Casimir bounds for Ni₈ as a pair of butterflies linked at the wing tips

All 8 sites are Ni²⁺ (s = 1). H = Σ J Sᵢ·Sⱼ over 12 bonds (model values, cm⁻¹):
J = 20 on 1–2, 5–6
J = 10 on 1–4, 2–4, 3–7, 5–8, 6–8
J = 8 on 1–3, 2–3, 5–7, 6–7
J = −8 on 4–8
Bound E₀, the lowest of its 6561 energies, by splitting H into solvable pieces.

Bounds are rounded outwards (lower ones down, upper ones up). Gaps, the slack and its shares come from the printed numbers.

If H is a sum of pieces, E₀ is at least the sum of their lowest eigenvalues. S(A) sums the spins on the sites A, so S(A)² = Σ s(s+1) + 2Σ Sᵢ·Sⱼ. Two such spins of sizes a and b, coupled to c (written a ⊗ b → c), have S(A)·S(B) = [c(c+1) − a(a+1) − b(b+1)]/2. Images are under the 8 symmetries generated by (5 6), (1 2) and (1 5)(2 6)(3 7)(4 8).

Minimizing each bond, E₀ ≥ −2×20×1×(1 + 1) − 4×8×1×(1 + 1) − 5×10×1×(1 + 1) − 8×1×1 = −252. That would need S₁·S(2,3,4) = −3×2 = −6, below its minimum −4.

A star is a site with some of its neighbours. A linear program shares the couplings among stars:
  8 S₁·S(2,3,4) ≥ −8×1×(3 + 1) = −32; likewise S₂·S(1,3,4), S₅·S(6,7,8) and S₆·S(5,7,8)
  2 S₁·S(2,4) ≥ −2×1×(2 + 1) = −6; likewise S₂·S(1,4), S₅·S(6,8) and S₆·S(5,8)
  10 S₃·S₇ ≥ −10×1×(1 + 1) = −20
  −8 S₄·S₈ ≥ −8×1×1 = −8
Pairs in several pieces get their full J: 2×8 + 2×2 = 20 on 1–2; 8 + 2 = 10 on 1–4 (and pairs equivalent by symmetry). So E₀ ≥ −4×32 − 4×6 − 20 − 8 = −180. No weights do better: ⟨Sᵢ·Sⱼ⟩ = −1.5 on 1–2, 1–4, 2–4, 5–6, 5–8, 6–8; −1 on 1–3, 2–3, 5–7, 6–7; −2 on 3–7; 1 on 4–8 obeys all such inequalities at this energy. But it makes S(1,2,4)² = 6 + 2×(−3×1.5) = −3, below its minimum 0.

Adding triangles:
  4 S(1,2,3)² ≥ 0; likewise S(5,6,7)²
  5 S(1,2,4)² ≥ 0; likewise S(5,6,8)²
  2 S₁·S₂ ≥ −2×1×(1 + 1) = −4; likewise S₅·S₆
  10 S₃·S₇ ≥ −10×1×(1 + 1) = −20
  −8 S₄·S₈ ≥ −8×1×1 = −8
Pairs in several pieces get their full J: 10 + 8 + 2 = 20 on 1–2 (and pairs equivalent by symmetry). Subtract the squares' s(s+1) terms, 54×2 = 108. So E₀ ≥ −2×4 − 20 − 8 − 108 = −144. Bicliques such as S(1,2)·S(3,4) gain nothing.

S(A)², S(B)² and S(A)·S(B) commute, so mixed pieces are solvable too, bonded or not:
  3 S(1,2)·S(3,4,8) + 3 S(1,2)² + (1/2) S(3,4,8)² is least at 2 ⊗ 3 → 1: 3×(−8) + 3×6 + (1/2)×12 = 0 [2 images]
  −S(3,4)·S(5,6,8) + S(5,6,8)² is least at 2 ⊗ 1 → 3: −2 + 2 = 0 [2 images]
  3 S(1,2)·S(3,4) + (9/2) S(1,2)² is least at 1 ⊗ 2 → 1: 3×(−3) + (9/2)×2 = 0 [2 images]
  2 S₃·S(1,2,7) + (1/2) S(1,2,7)² is least at 1 ⊗ 2 → 1: 2×(−3) + (1/2)×6 = −3 [2 images]
  −(1/3) S(3,7)·S(4,8) + 3 S(3,7)² − (4/3) S(4,8)² is least at 0 ⊗ 2 → 2: −(1/3)×0 + 3×0 − (4/3)×6 = −8
  −2 S₄·S(5,6,8) + S(5,6,8)² is least at 1 ⊗ 1 → 2: −2×1 + 2 = 0 [2 images]
  −(2/3) S₄·S(3,8) + (1/6) S(3,8)² is least at 1 ⊗ 2 → 3: −(2/3)×2 + (1/6)×6 = −1/3 [2 images]
Pairs in several pieces get their full J: 9 + 6 + 2×2 + 1 = 20 on 1–2; 2×3 + 2 = 8 on 1–3; 2×3 + 2×2 = 10 on 1–4; 1 − 1 = 0 on 1–7; 3 − 1 − 2 = 0 on 1–8; 1 − 1/3 − 2/3 = 0 on 3–4; 6 + 2×2 = 10 on 3–7; 1 + 1/3 − 1/3 − 1 = 0 on 3–8; 2×1 − 2×2/3 − 2×1 − 2×2 − 8/3 = −8 on 4–8 (and pairs equivalent by symmetry). Subtract the squares' s(s+1) terms, 52×2 = 104. So E₀ ≥ −2×3 − 8 − 2×1/3 − 104 = −356/3.

Any state's mean energy bounds E₀ from above. A collinear state with 2, 3, 5 down frustrates 1–4, 2–3, 6–7, 6–8 and gives −2×20 − 3×10 − 3×8 + 2×8 + 2×10 = −58. In a coupled state Sᵢ acts as gᵢS(A) (projection theorem), with g = 1 at first. Joining A to B adds the energy K times the product S(A)·S(B), where K = Σ J gᵢgⱼ over the bonds between them:
  Align S(4,8) to 2: g = 1/2, inner bonds −8×1 = −8.
  S₅ with S₆, 1 ⊗ 1 → 0: product (0 − 2 − 2)/2 = −2, K = 20, energy −40.
  S₁ with S₂, 1 ⊗ 1 → 0: product (0 − 2 − 2)/2 = −2, K = 20, energy −40.
  S₃ with S₇, 1 ⊗ 1 → 0: product (0 − 2 − 2)/2 = −2, K = 10, energy −20.
So E₀ ≤ −8 − 2×40 − 20 = −108, with S = 2 carried by S(4,8).

method | certified E₀ | relative gap to −109.57
12 bonds | ≥ −252.00 | 130%
+ 32 stars | ≥ −180.00 | 64%
+ 4 triangles | ≥ −144.00 | 31%
+ 2 bicliques | ≥ −144.00 | 31%
13 pieces as above | ≥ −118.67 | 8.3%
SDP, ⟨O†O⟩ ≥ 0 for O linear in the spins (10 moments, <0.1 s) | ≥ −135.84 | 24%
SDP, O quadratic (109 moments, 0.1 s) | ≥ −113.65 | 3.7%
collinear | ≤ −58.00 | 47%
coupled | ≤ −108.00 | 1.4%
diagonalization (blocks ≤ 280, <0.1 s) | −109.58 to −109.57 | 0

Uncertified ⟨Sᵢ·Sⱼ⟩, averaged over images, in one of the degenerate ground states (coupled state in brackets): −1.500 (−2.000) on 1–2, −0.272 (0.000) on 1–3, −0.405 (0.000) on 1–4, −1.760 (−2.000) on 3–7, 0.887 (1.000) on 4–8. The last split's slack, −109.57 + 118.67 = 9.1, divides among its pieces by how far their means in that state (from unrounded correlations) exceed their minima:
piece | mean | minimum | share with images
3 S(1,2)·S(3,4,8) + 3 S(1,2)² + 0.5 S(3,4,8)² | 1.2 | 0 | 26%
−(1/3) S(3,7)·S(4,8) + 3 S(3,7)² − (4/3) S(4,8)² | −6.16 | −8 | 20%
−S(3,4)·S(5,6,8) + S(5,6,8)² | 0.68 | 0 | 15%
−2 S₄·S(5,6,8) + S(5,6,8)² | 0.59 | 0 | 13%
3 S(1,2)·S(3,4) + 4.5 S(1,2)² | 0.44 | 0 | 10%
−(2/3) S₄·S(3,8) + (1/6) S(3,8)² | 0.05 | −1/3 | 8%
2 S₃·S(1,2,7) + 0.5 S(1,2,7)² | −2.68 | −3 | 7%
Rounding makes the shares total 99%.

Diagonalization finds S = 1 for the ground state, not the coupled state's 2. It puts other total spins, led by 2, above −108.01, so at least 1.56 cm⁻¹ higher.